Contact forces on a line: energy bounds for ABCD with masses 4 : 2 : 1 : 2

Particles on a continuous line, at zero total momentum, have H = Σpᵢ²/2mᵢ − Σgᵢⱼ δ(xᵢ − xⱼ), with ħ = 1, masses m_A = 4, m_B = 2, m_C = 1 and m_D = 2, and couplings g_AB = 3, g_AC = 1, g_AD = 1, g_BC = 1, g_BD = −1 and g_CD = 1. Bound the bottom E of the spectrum of ABCD, and test its stability.

Bounds given as decimals are rounded outwards (lower ones down, upper ones up), and decimal values of ε down. Percentages come from the printed numbers.

Pairs. If the kinetic energy is shared out as Σaᵢⱼpᵢⱼ², with pᵢⱼ conjugate to xᵢ − xⱼ, each attractive pair contributes at least −g²/4a. With μ the reduced mass, the naive a = 1/(6μ) drops the pairs' overall motion, and Hall and Post's a = (mᵢ + mⱼ)/(2μΣm) does not. Their optimized version also mixes spectators' momenta into each pᵢⱼ (particles are numbered alphabetically). Percentages are gaps to the best upper bound, relative to its size.
The attractive pairs AB, AC, AD, BC and CD get a = (1/8, 5/24, 1/8, 1/4, 1/4) and E ≥ −18 − 6/5 − 2 − 1 − 1 = −116/5 (187%), or a = (1/4, 25/72, 1/4, 1/4, 1/4) and E ≥ −9 − 18/25 − 1 − 1 − 1 = −318/25 (57%). With p₁₂ = (p₁ − p₂)/2 + (15/104)p₃ + (21/104)p₄, p₁₃ = (p₁ − p₃)/2 + (103/243)p₂ + (65/243)p₄, p₁₄ = (p₁ − p₄)/2 + (94/219)p₂ + (53/219)p₃, p₂₃ = (p₂ − p₃)/2 + (191/516)p₁ + (109/516)p₄ and p₃₄ = (p₃ − p₄)/2 − (12/349)p₁ − (9/349)p₂, the shares can be a = (0.36748, 0.25998, 0.25290, 0.27964, 0.31488), rounded down, and E ≥ −9.761 (21%).

Orderings. Cut space into the orderings of the particles, and split each contact's g into shares y and y′ for the two orderings that meet there. In one ordering, give the particles numbers u that step up by y from left to right. Completing the squares |∂ᵢΨ + 2mᵢuᵢΨ|², with Σmu shifted to 0, absorbs those shares and leaves the energy ε = −2[Σmu² − (Σmu)²/Σm], so E ≥ min ε. One choice is y = g/2. Another is Barta's, 2mᵢuᵢ = −∂ᵢ ln ψ for ψ = exp(−Σκᵢⱼ|xᵢ − xⱼ|) with κ = μg, and then ε is ψ's local energy. Mirror images are counted together.
Here κ = 4 (AB), 4/5 (AC), 4/3 (AD), 2/3 (BC), −1 (BD) and 2/3 (CD).
ordering | ε for y = g/2 | 2mu from ψ | its ε
ABCD | −178/9 | −92/15, 13/3, 4/5, 1 | −299/30
ABDC | −73/9 | −92/15, 13/3, −1/3, 32/15 | −117/10
ACBD | −25/9 | −92/15, −8/15, 17/3, 1 | −1181/90
ACDB | −25/9 | −92/15, −8/15, 3, 11/3 | −941/90
ADBC | −1 | −92/15, 5/3, 7/3, 32/15 | −271/30
ADCB | −58/9 | −92/15, 5/3, 4/5, 11/3 | −817/90
BACD | −121/9 | −11/3, 28/15, 4/5, 1 | −131/30
BADC | −106/9 | −11/3, 28/15, −1/3, 32/15 | −61/10
BCAD | −5 | −11/3, −4/5, 52/15, 1 | −163/30
BDAC | −13/9 | −11/3, −3, 68/15, 32/15 | −941/90
CABD | −9 | −32/15, −68/15, 17/3, 1 | −1181/90
CBAD | −130/9 | −32/15, −7/3, 52/15, 1 | −97/18
Halving is limited by ABCD, where u = (0, 3/2, 2, 5/2) and E ≥ −2[21 − 10²/9] = −178/9 (145%). Barta's choice is limited by ACBD, and gives E ≥ −1181/90 (62%).

Best shares. Maximizing min ε, with y + y′ ≥ g at each contact, is a convex problem, whose solution is rounded here. The last column compares its multipliers with the orderings' probabilities in the best one-term trial state, each rounded so that they add up to 1.
ordering | y | ε | probability
ABCD | 1.49, −0.2, −0.05 | −8.234 | 0.101 / 0.128
ABDC | 1.54, −1.04, 1.05 | −8.248 | 0.107 / 0.083
ACBD | 0.54, 1.2, −0.94 | −8.235 | 0.059 / 0.047
ACDB | 0.54, 0.92, −0.06 | −8.242 | 0.015 / 0.014
ADBC | 1.2, 0.04, 0.49 | −8.187 | 0.035 / 0.036
ADCB | 1.04, 0.08, 0.51 | −8.190 | 0.019 / 0.016
BACD | 1.51, 0.23, 0 | −8.232 | 0.121 / 0.166
BADC | 1.46, −0.27, 1 | −8.228 | 0.115 / 0.108
BCAD | 0.88, 0.77, −0.04 | −8.255 | 0.066 / 0.072
BDAC | −0.06, 1.27, 0.46 | −8.232 | 0.043 / 0.039
CABD | 0.46, 1.55, −0.94 | −8.211 | 0.166 / 0.134
CBAD | 0.12, 1.45, −0.2 | −8.230 | 0.153 / 0.157
So E ≥ −8.255, and with six decimals in y, E ≥ −8.229 (1.8%, 0.09 s).

Upper bounds. The state exp(−Σ c × gap between neighbours) is continuous if each rate c depends only on the two groups that the gap separates, and an ordering then has weight Π1/c, as does its mirror image.
Barta's ψ has c = 92/15 (A|BCD), 11/3 (B|ACD), 32/15 (C|ABD), 1 (D|ABC), 9/5 (AB|CD), 20/3 (AC|BD) and 67/15 (AD|BC), and the weighted mean of its ε gives E ≤ −7.695. Rates (5.7, 4.4, 2, 1.3, 2.2, 6, 5.1) give −8.006, and a sum of six such terms gives −8.081 (2.6 s).

Result. The same method bounds the fragments, whose energies are the break-up thresholds. For the whole cluster, −8.229 ≤ E ≤ −8.081. The thresholds obey E(ABC) ≥ −7.433, E(CD) + E(AB) ≥ −6.334, E(ABD) ≥ −6.087 and E(ACD) ≥ −1.852, and the rest are no lower than the last, so ABCD is stable by at least 0.64.